Boundary terms in a cluster bound for the spinless t–V model on the triangular tube at n = 1/2

Spinless fermions move on an infinite one-dimensional lattice with sites A, B and C in each cell. Each cell's bonds, with the far end's cell offset in brackets, are of two types:
  α (legs): A–A(1), B–B(1), C–C(1), with t = 1
  β (rungs): A–B, A–C, B–C, with t = 1.5
Each site has four bonds.

  H = Σ_bonds [−t T_ij + V q_i q_j],

with T_ij = c†_i c_j + h.c. and q_i = n_i − ½. Here V = 6. There are n = 1/2 fermions per site, or 3/2 per cell, and e is the ground-state energy per site.

Take the cluster A0 B0 C0 A1 B1 C1 A2 B2 C2, with sites numbered 1 to 9 in that order. Sites are named by position, so B1 is site B of cell 1. Which equalities between the means of equivalent operators raise its lower bound on e most, once the weights of H's own terms are optimized?

Bounds are rounded outwards (lower ones down, upper ones up). Gaps and percentages come from the printed numbers.

Averaging a ground state over the lattice's symmetries keeps its energy and gives equivalent terms equal means. All sites are equivalent. So if a cluster operator h has the same total coefficient, for each type of term, as one cell of H − μ Σ q_i, then 3e = ⟨h⟩, which is at least the lowest level λ of h over all sectors of particle number. Each bound has its own best μ, and a cluster's means refer to a mixture of the lowest states of h with the right density. The cluster has the bonds α 14 25 36 47 58 69, β 12 13 23 45 46 56 78 79 89. Equal weights give
  h = −0.5(T_12 + T_13 + T_14 + T_23 + T_25 + T_36 + T_45 + T_46 + T_47 + T_56 + T_58 + T_69 + T_78 + T_79 + T_89) + 3(q_1 q_4 + q_2 q_5 + q_3 q_6 + q_4 q_7 + q_5 q_8 + q_6 q_9) + 2(q_1 q_2 + q_1 q_3 + q_2 q_3 + q_4 q_5 + q_4 q_6 + q_5 q_6 + q_7 q_8 + q_7 q_9 + q_8 q_9) − μ[(1/3)(q_1 + q_2 + q_3 + q_4 + q_5 + q_6 + q_7 + q_8 + q_9)],
and e ≥ −2.3774 at μ ≈ 0.55. The largest sector has 126 states. Some of the means that should agree are (uncertified)
  T_12 0.206, T_45 0.039.
The optimized weights, at μ = 0.57, round to
  h = −3(T_14 + T_25 + T_36 + T_47 + T_58 + T_69)/6 − 2.03(T_12 + T_13 + T_23 + T_78 + T_79 + T_89)/6 − 2.47(T_45 + T_46 + T_56)/3 + 18(q_1 q_4 + q_2 q_5 + q_3 q_6 + q_4 q_7 + q_5 q_8 + q_6 q_9)/6 + 0.42(q_1 q_2 + q_1 q_3 + q_2 q_3 + q_7 q_8 + q_7 q_9 + q_8 q_9)/6 + 17.58(q_4 q_5 + q_4 q_6 + q_5 q_6)/3 − 0.88(q_1 + q_2 + q_3 + q_7 + q_8 + q_9)/6 − 0.83(q_4 + q_5 + q_6)/3.
With 0, 1, 2, … fermions the lowest levels are about 9.85, −0.99, −3.87, −5.46, −7.028, −7.029, −5.93, −5.27, −1.33, 8.14. The proved minimum gives e ≥ −7.0291/3 ≥ −2.3431. A separate certificate, not shown, has less rounded coefficients, and its own minimum over all particle numbers gives −2.3429.

Upper bounds come from trial states. Uncorrelated sites, filled at random, have energy 0. A Hartree–Fock state in a doubled cell (densities that differ by up to 0.93 on equivalent sites) gives e ≤ −2.2347. Matrix-product states of bond dimension 16 and 40 give e ≤ −2.2392 and −2.2393. A gap is the distance from a lower bound to −2.2393, relative to the energy 2.2393 gained over the uncorrelated sites.

If operators F and G are equivalent in the lattice, a multiple of F − G may be added to h, and the best one forces ⟨F⟩ = ⟨G⟩. Below, operators are averaged over the permutations generated by (2 3)(5 6)(8 9), (1 2)(4 5)(7 8) and (1 7)(2 8)(3 9). For the five types of operator whose means disagree most, among simple ones on up to three orbitals, imposing just the most violated relation gives
  q_4 T_26 − q_1 T_26, with mean 0.018: e ≥ −2.3305;
  q_1 T_24 − q_4 T_15, with mean 0.016: e ≥ −2.3330;
  q_1 T_56 − q_4 T_23, with mean 0.008: e ≥ −2.3422;
  q_4 T_25 − q_1 T_25, with mean 0.007: e ≥ −2.3424;
  q_1 T_23 − q_4 T_56, with mean 0.003: e ≥ −2.3428.
Each step below makes such trials and keeps the best, reoptimizing all coefficients. An arrow is a translation, and ~ another symmetry.
step | F | G | their sites | ⟨F⟩, ⟨G⟩ before | both after | lower bound | its rise as a share of the starting gap
1 | q_4 T_26 | q_1 T_26 | A1 B0 C1 ~ A0 B0 C1 | 0.010, −0.008 | 0.002 | −2.3305 | 12%
2 | q_1 T_56 | q_4 T_23 | A0 B1 C1 ~ A1 B0 C0 | 0.011, 0.001 | 0.004 | −2.3293 | 1.2%
3 | q_4 T_56 | q_1 T_23 | A1 B1 C1 → A0 B0 C0 | −0.009, −0.013 | −0.010 | −2.3289 | 0.4%
4 | q_4 T_25 | q_1 T_25 | A1 B0 B1 ~ A0 B0 B1 | 0.003, −0.004 | −0.001 | −2.3285 | 0.4%

Optimizing the weights of H's terms imposes 3 relations and gives −2.3429. Whole families add to that:
family | more relations | lower bound | share of that gap closed
+ q_k T_ij | 6 | −2.3278 | 15%
+ q_k q_i q_j | 3 | −2.3425 | 0.4%
+ the families on up to three orbitals together | 9 | −2.3271 | 15%
The single families' largest mismatches at the optimized weights are q_4 T_26 0.010 against q_1 T_26 −0.008; q_4 q_5 q_6 0.001 against q_1 q_2 q_3 −0.001.
The last row took 0.2 s from a warm start, and the four chosen relations reach 91% of its gain over their starting point.

The gap 0.0878 of the best bound splits among the terms of H by the difference of their uncertified means:
term | coefficient per site | mean in the bound | in the best trial state | part of the gap
T_ij on α bonds | −1 | 0.37151 | 0.21705 | 0.1545
q_i q_j on α bonds | 6 | −0.21454 | −0.21653 | −0.0119
T_ij on β bonds | −1.5 | 0.12794 | 0.15635 | −0.0426
q_i q_j on β bonds | 6 | −0.07940 | −0.08143 | −0.0122

Result: −2.3271 ≤ e ≤ −2.2393, a gap of 3.9%. The lower bound comes from adding the families on up to three orbitals together, by a separate certificate that is not shown.